Free energy of the spin-½ anisotropic XY model in a field on the quartz net with two types of bond at T = 8

The infinite quartz net has sites A, B and C in each cell (x,y,z). With a bare letter meaning cell 0, the bonds of type 1 are the translates of A–B, A–B(−1,0,0), A–C(−1,0,−1) and A–C(0,−1,−1); those of type 2 are the translates of B–C and B–C(0,−1,0). Each site has Pauli matrices X, Y, Z, and H is the sum of −2 XᵢXⱼ − YᵢYⱼ over bonds of type 1, XᵢXⱼ + (1/2) YᵢYⱼ over bonds of type 2 and −3 Zᵢ over sites. Bound f = −T ln tr e^(−H/T) per site.

Bounds are rounded outwards (lower ones down, upper ones up). Gaps and their scale Δ come from the printed numbers, and Δ is rounded up.

Cover the lattice with copies of a tile of N sites. The product of their Gibbs states gives Nf ≤ −T ln tr e^(−H_tile/T) + ⟨cut bonds⟩ (Gibbs–Bogoliubov).

The tile 1 = C(0,−1,−1), 2 = A, 3 = B has these levels.
even number of ↓: on ↑↑↑, ↑↓↓, ↓↑↓, ↓↓↑, [−9, −1, 0, −1; −1, 3, −3, 0; 0, −3, 3, −3; −1, 0, −3, 3] gives −9.187, −1.118, 3, 7.304
odd number of ↓: on ↑↑↓, ↑↓↑, ↓↑↑, ↓↓↓, [−3, −3, 0, −1; −3, −3, −3, 0; 0, −3, −3, −1; −1, 0, −1, 9] gives −7.304, −3, 1.118, 9.187
With them unrounded, the trace is e^(1.15) + e^(0.91) + e^(3/8) + e^(0.14) + e^(−0.14) + … ≈ 10.5252, and the cut bonds average zero, so f ≤ −6.2767.

These are the bounds from the tiles found to keep the most squared coupling, with times that leave out that search.
N | bonds kept | f ≤ | time
3 | 2 of 6 | −6.2767 | <0.01 s
6 | 5 of 12 | −6.3216 | <0.01 s
9 | 8 of 18 | −6.3364 | 0.04 s

Now order the sites by z, then y, then x, then letter. Give each a shield, a few earlier sites, and let h be its bonds to earlier sites plus its field. By strong subadditivity, f is at least the mean over sites of ⟨h⟩ − T[S(site and shield) − S(shield)]. Each term alone is at least −T ln λmax(R), where R is e^(−h/T) traced over the site.
A has the earlier neighbours B(−1,0,0), C(−1,0,−1), C(0,−1,−1), and R has eigenvalues 2.215 (×2), 2.231 (×2), 2.297, 2.335, 2.803, 2.810. Its shield then grows by C(0,−1,0).
B has the earlier neighbours A, C(0,−1,0), and R has eigenvalues 2.162, 2.194, 2.294, 2.325. Its shield then grows by C(0,0,−1), C(1,−1,−1).
C has the earlier neighbour B, and R has eigenvalues 2.160, 2.164. Its shield then grows by C(1,−1,0), C(−1,1,−1), C(0,1,−1).
So −(8/3) ln(2.810 × 2.325 × 2.164) gives f ≥ −7.07. The Markov entropy decomposition instead minimizes that mean over density matrices that agree wherever their images under H's symmetries overlap, with shields grown to k sites. Its gap to the best tiling's f ≤ −6.3364 is given relative to Δ = 1.03, the most that the best lower bound lets f lie below −T ln 2.
k | unknown averages | f ≥ | gap/Δ | time
1 | 70 | −6.7901 | 44% | 0.2 s
2 | 80 | −6.6758 | 33% | 0.1 s
3 | 179 | −6.6650 | 32% | 0.2 s
4 | 751 | −6.5694 | 23% | 2 s

These are some uncertified averages in the density matrices that attain those bounds.
average | k = 1 | k = 2 | k = 4
⟨XX⟩ on A, B | 0.406 | 0.326 | 0.289
⟨YY⟩ on A, B | 0.088 | 0.101 | 0.085
⟨XX⟩ on B, C | −0.217 | −0.260 | −0.191
⟨YY⟩ on B, C | −0.055 | −0.037 | −0.038
⟨Z⟩ on A | 0.299 | 0.303 | 0.309
⟨Z⟩ on B | 0.309 | 0.317 | 0.325
⟨XX⟩ on B(−1,0,0), C(−1,0,−1) | 0.832 | 0.540 | 0.213
⟨XX⟩ on B(−1,0,0), C(0,−1,−1) | 0.832 | 0.540 | 0.216
⟨XX⟩ on C(−1,0,−1), C(0,−1,−1) | 0.832 | 0.255 | 0.177

With translations as the only lattice symmetry, k = 3 gives −6.7144. For comparison, the high-temperature series −T ln 2 − (33/4)T⁻¹ + (4291/96)T⁻³ is no bound. It is set beside the bounds on f here.
T | k = 3 ≥ | tiles ≤ | series
32 | −22.474 | −22.389 | −22.437
16 | −11.674 | −11.503 | −11.595
8 | −6.665 | −6.336 | −6.489
4 | −4.701 | −4.154 | −4.137
2 | −4.175 | −3.428 | 0.076